Temple and Schur bounds for V₄ as a butterfly

Sites 1, 2, 4 are V³⁺ (s = 1); site 3 is V⁴⁺ (s = 1/2). H = Σ J Sᵢ·Sⱼ over 5 bonds (model values, cm⁻¹):
J = 40 on 2–3
J = 35 on 1–3
J = 20 on 2–4
J = 16 on 1–4
J = 10 on 1–2
Bound E(S), the lowest energy of total spin S, and find the ground state's spin.

Bounds are rounded outwards (lower ones down, upper ones up), and the squared elements w and the terms of Schur's sum are rounded up. Errors and differences come from the printed numbers.

With S(…) summing spins, H is H₀ = 10 S₁·S₂ + 35 S(1,2)·S₃ + 16 S(1,2,3)·S₄ plus V = 5 S₂·S₃ + 4 S₂·S₄ − 16 S₃·S₄. If S(1,2) and S(1,2,3) have spins a and b, H₀ has Kambe's levels ε = −12.5 a(a+1) + 9.5 b(b+1) + 8 S(S+1) − 49.125. Piece by piece,
  4 S₂·S(3,4) ≥ −4×1×(3/2 + 1) = −10
  S₂·S₃ ≥ −(1/2)×(1 + 1) = −1
  −16 S₃·S₄ ≥ −16×(1/2)×1 = −8
Pairs in several pieces get their full J: 4 + 1 = 5 on 2–3. So V ≥ −10 − 1 − 8 = −19.

By Weyl, a sector's nth level is at least its nth ε − 19; ρ is this bound for n = 2. Its first Kambe state has ⟨H⟩ = η ≥ E, where each bond of V adds J × projection factors × the dot product of the groups it joins. V's squared elements w to other states follow from 6j symbols, and only nonzero ones are listed. Temple gives E ≥ η − Σw/(ρ − η) if η < ρ. The Schur complement gives E ≥ L if L < ρ and Σ w/(ε − 19 − L) ≤ η − L.

S = 1/2, 4 multiplets: (a, b) = (2, 3/2) at ε = −82.5, (1, 1/2) at −61, (0, 1/2) at −36, (1, 3/2) at −32.5.
  η = −82.5 + 5×(1/2)×(−3/2) + 4×(3/5)×(−5/2) − 16×(−1/5)×(−5/2) = −100.25, and ρ = −80.
  To (1, 1/2) at −61: w = 4²×5/18 < 4.445
  To (1, 3/2) at −32.5: w = (3×5 − 2×4)²×5/144 < 1.702
  Temple: E ≥ −100.25 − 6.147/20.25 ≥ −100.554.
  Schur: L = −100.502 works, as 4.445/20.502 + 1.702/49.002 ≤ 0.2169 + 0.0348 = 0.2517 ≤ 0.252.

S = 3/2, 5 multiplets: (a, b) = (2, 3/2) at ε = −58.5, (1, 1/2) at −37, (0, 1/2) at −12, (2, 5/2) at −11, …
  η = −58.5 + 5×(1/2)×(−3/2) + 4×(3/5)×(−1) − 16×(−1/5)×(−1) = −67.85, and ρ = −56.
  To (1, 1/2) at −37: w = 4²×25/36 < 11.112
  To (2, 5/2) at −11: w = (4 + 2×16)²×9/100 = 116.64
  To (1, 3/2) at −8.5: w = (15×5 − 4×4)²×1/720 < 4.8348
  Temple: E ≥ −67.85 − 132.5868/11.85 ≥ −79.039, worse than Weyl's −77.5.
  Schur: L = −71.489 works, as 11.112/15.489 + 116.64/41.489 + 4.8348/43.989 ≤ 0.71742 + 2.81135 + 0.10991 = 3.63868 ≤ 3.639.

Diagonalization certifies −100.4518 ≤ E(1/2) ≤ −100.4517. Errors from that upper end, relative to η − E ≈ −100.25 + 100.4517 = 0.2017, with Schur and Ritz keeping the lowest Kambe states exactly:
  Weyl: ≥ −101.5 (520%)
  Temple: ≥ −100.554 (51%)
  1 state: ≥ −100.502 (25%), ≤ −100.25 (100%)
  2 states: ≥ −100.483 (16%), ≤ −100.403 (24%)
  3 states: ≥ −100.483 (16%), ≤ −100.403 (24%)
Second-order perturbation theory, −100.25 − 4.445/21.5 − 1.702/50 ≈ −100.491, is too low by 19% of η − E.

For other spins Weyl gives E(5/2) ≥ −37.5 from (2, 3/2), E(7/2) ≥ 66 from (2, 5/2). So S = 1/2 is lowest, by between −71.489 + 100.4517 = 28.9627 and −67.85 + 100.4518 = 32.6018 cm⁻¹.